Two coupled potential curves

(a) A particle on the line with two internal states has H = −d²/dx² + [[V₁, C], [C, V₂]] (ħ²/2m = 1), with V₁ = 4x², V₂ = 9x² − 4x + 1 and C = x/2. Enclose its lowest energy E₀.
(b) As in (a), with C = 2x.
(c) As in (a), with C = 3x.

Bounds are rounded outwards (lower ones down, upper ones up). Gaps and percentages come from the rounded numbers as printed.

(a) Each channel obeys −d²/dx² ≥ W′ − W² with a W of its own. So with Uᵢ = Vᵢ + Wᵢ′ − Wᵢ², H ≥ E if U₁ > E and (U₁ − E)(U₂ − E) ≥ C² everywhere.

Take W₁ = 2x and W₂ = 2x − 1, and E = 23/12. Then
  U₁ − E = 1/12
  U₂ − E = 5x² + 1/12
  (U₁ − E)(U₂ − E) − C² = x²/6 + 1/144
so E₀ ≥ 23/12 > 1.916.

Upper bound. Put exp(−a(x − bᵢ)²/2) in channel i, with overlap exp(−a(b₁ − b₂)²/4). For a = 2, b₁ = 0 and b₂ = 1, the channels' energies are 1 + 1 = 2 and 1 + 9/4 + 6 = 37/4, and their coupling is e^(−1/2)/4. So E₀ ≤ 45/8 − √((29/8)² + 1/(16e)) < 1.997.

So 1.916 ≤ E₀ ≤ 1.997, a gap of 4.1% of the height above the lower adiabatic curve's minimum (1.99). Numerically (uncertified) E₀ ≈ 1.9903. On the same scale the lower bound misses it by 3.7%, and the upper by 0.34%.

(b) Take W₁ = W₂ = 7x/4 − 1/4, and E = 7/6. Then
  U₁ − E = 15x²/16 + 7x/8 + 25/48 = (15/16)(x + 7/15)² + 19/60
  U₂ − E = 95x²/16 − 25x/8 + 73/48
  (U₁ − E)(U₂ − E) − C² = 1425x⁴/256 + 145x³/64 − 851x²/384 − 19x/64 + 1825/2304 = (x + 3/5)²[(1425/256)(x − 113/285)² + 23/114] + 91/225
so E₀ ≥ 7/6 > 1.16.

Take W₁ = 5x/3 and W₂ = 7x/3 − 2/3, and E = 4/3. Then
  U₁ − E = 11x²/9 + 1/3
  U₂ − E = 32x²/9 − 8x/9 + 14/9
  (U₁ − E)(U₂ − E) − C² = 352x⁴/81 − 88x³/81 − 74x²/81 − 8x/27 + 14/27 = (352/81)(x² − x/8 − 1/6)² + (58/405)(x − 5/3)² + 787x²/2430
so E₀ ≥ 4/3 > 1.33.

For a = 2, b₁ = 0 and b₂ = 1, the channels' energies are 1 + 1 = 2 and 1 + 9/4 + 6 = 37/4, and their coupling is e^(−1/2). So E₀ ≤ 45/8 − √((29/8)² + 1/e) < 1.95.

So 1.33 ≤ E₀ ≤ 1.95, a gap of 31% of the height above the lower adiabatic curve's minimum (1.97). Numerically (uncertified) E₀ ≈ 1.842. On the same scale the lower bounds 1.16 and 1.33 miss it by 35% and 26%, and the upper by 5.5%.

(c) Take W₁ = W₂ = 4x/3 − 1/3, and E = 2/3. Then
  U₁ − E = 20x²/9 + 8x/9 + 5/9 = (20/9)(x + 1/5)² + 7/15
  U₂ − E = 65x²/9 − 28x/9 + 14/9
  (U₁ − E)(U₂ − E) − C² = 1300x⁴/81 − 40x³/81 − 116x²/27 − 28x/81 + 70/81 = (1300/81)(x² − x/65 − 1/5)² + (2/9)(x − 1)² + 74x²/39
so E₀ ≥ 2/3 > 0.66.

Take W₁ = 3x/2 and W₂ = 2x − 1, and E = 3/4. Then
  U₁ − E = 7x²/4 + 3/4
  U₂ − E = 5x² + 5/4
  (U₁ − E)(U₂ − E) − C² = 35x⁴/4 − 49x²/16 + 15/16 = (35/4)(x² − 7/40)² + 857/1280
so E₀ ≥ 3/4 = 0.75.

For a = 2, b₁ = 0 and b₂ = 1/2, the channels' energies are 1 + 1 = 2 and 1 + 9/4 + 5/4 = 9/2, and their coupling is 3e^(−1/8)/4. So E₀ ≤ 13/4 − √((5/4)² + 9e^(−1/4)/16) < 1.84.

So 0.75 ≤ E₀ ≤ 1.84, a gap of 52% of the height above the lower adiabatic curve's minimum (2.10). Numerically (uncertified) E₀ ≈ 1.637. On the same scale the lower bounds 0.66 and 0.75 miss it by 47% and 42%, and the upper by 9.7%.